A biaxial molecular magnet of spin 6 in a field along its easy axis: bounds from sums of squares

A giant spin has the anisotropy D S_z² + E′(S_x² − S_y²), with D = 1 and E′ = −0.3, so that x is its easy axis and z its hard one. The Zeeman field is (30, 0, 0). On the 13 states of S = 6, with [S_x, S_y] = iS_z,
H = −0.3 S_x² + 0.3 S_y² + S_z² − 30 S_x.
Bound the lowest eigenvalue E.

Bounds are rounded outwards (lower ones down, upper ones up). Gaps and percentages come from the printed numbers, unless stated otherwise.

A coherent state along the unit vector n has ⟨S_x²⟩ = 33 n_x² + 3, so ⟨H⟩ = −9.9 n_x² + 9.9 n_y² + 33 n_z² − 180 n_x + 3. At n = (1, 0, 0), E ≤ −186.900. At the unrounded minimum the curvatures of ⟨H⟩/S are 36.60 and 44.30, so harmonic fluctuations would lower its −186.9000 by (√44.30 − √36.60)²/4, to −186.9918 (uncertified). With m the projection on the unrounded best n, the states m = 5 and 4 lie 40.5 and 79.0 above m = 6, and |⟨6|H|4⟩| ≈ 2.84. Mixing m ≥ 4 gives E ≤ −187.0022 and m ≥ 2 gives E ≤ −187.0024.

Berezin–Lieb. H is an integral over coherent-state projectors, which resolve the identity, of a function found by S_x → 7 n_x and S_x² → 7·7.5 n_x² − 3.5. So E is at least that function's minimum on the sphere. The function is −15.75 n_x² + 15.75 n_y² + 52.5 n_z² − 210 n_x − 3.5. Adding 120.75 (n² − 1) and completing squares, E ≥ −3.5 − 120.75 − 105²/105 ≥ −229.250.

Real squares. Adding 2.61 times the Casimir S_x² + S_y² + S_z² = 42 gives H + 109.62 = 2.31 S_x² + 2.91 S_y² + 3.61 S_z² − 30 S_x. Completing each square, E ≥ −109.62 − 15²/2.31 ≥ −207.023. Equality would need the sharp values S_x ≈ 6.49, S_y = 0 and S_z = 0, against ΔS_y ΔS_z ≥ |⟨S_x⟩|/2 ≈ 3.245.

Complex squares are positive too, and bring in the commutators:
A = 2.237 S_x − 13.41615, A†A = 5.004169 S_x² − 60.0238551 S_x + 179.9930808225,
B = 3.537 S_z − 3.1677 iS_y, B†B = 10.03432329 S_y² + 12.510369 S_z² − 11.2041549 S_x.
With 2.537 times the Casimir,
H + 106.554 = 2.237 S_x² + 2.837 S_y² + 3.537 S_z² − 30 S_x = A†A/2.237 + B†B/3.537 + r S_y² − 13.41615²/2.237,
where r = 2.837 − 3.1677²/3.537 ≈ 4.1×10⁻⁵ > 0. So E ≥ −106.554 − 13.41615²/2.237 ≥ −187.016.

Diagonalization gives E ≤ −187.002494, which is about 0.102 below the best coherent state's −186.9000. Gaps are shares of that 0.102. The ground state's unrounded moments give ⟨A†A/2.237⟩ ≈ 0.012, ⟨B†B/3.537⟩ ≈ 0.0015 and ⟨r S_y²⟩ ≈ 0.00014. The harmonic estimate is too high by 10%. The best sums of squares of polynomials of degree d in the spin give these bounds, beside the (uncertified) moments of their dual solutions. Each row has its own certificate, which isn't printed, so d = 1 can beat the rounded squares above.
d | operators | E ≥ | gap | ⟨S_x²⟩ | ⟨S_y²⟩ | ⟨S_z²⟩ | ⟨S_x⟩ | time
1 | 4 | −187.015678 | 13% | 35.97 | 3.35 | 2.69 | 6.00 | 20 ms
2 | 9 | −187.002495 | 0.00098% | 35.97 | 3.31 | 2.72 | 6.00 | 60 ms
exact | – | −187.002495 | – | 35.97 | 3.31 | 2.72 | 6.00 | –

For other spins, with the linear terms multiplied by S/6, the energy, that scale and each method's gap are below. The row S = 6 uses the figures above, and the others unrounded ones.
S | E ≤ | scale | Berezin–Lieb | real squares | d = 1 | d = 2
3 | −45.798 | 0.0489 | 44182% | 19969% | 27% | ≤0.01%
6 | −187.002 | 0.102 | 41419% | 19628% | 13% | 0.00098%
12 | −755.609 | 0.209 | 39898% | 19385% | 6.3% | ≤0.01%
24 | −3037.623 | 0.423 | 39271% | 19328% | 3.1% | ≤0.01%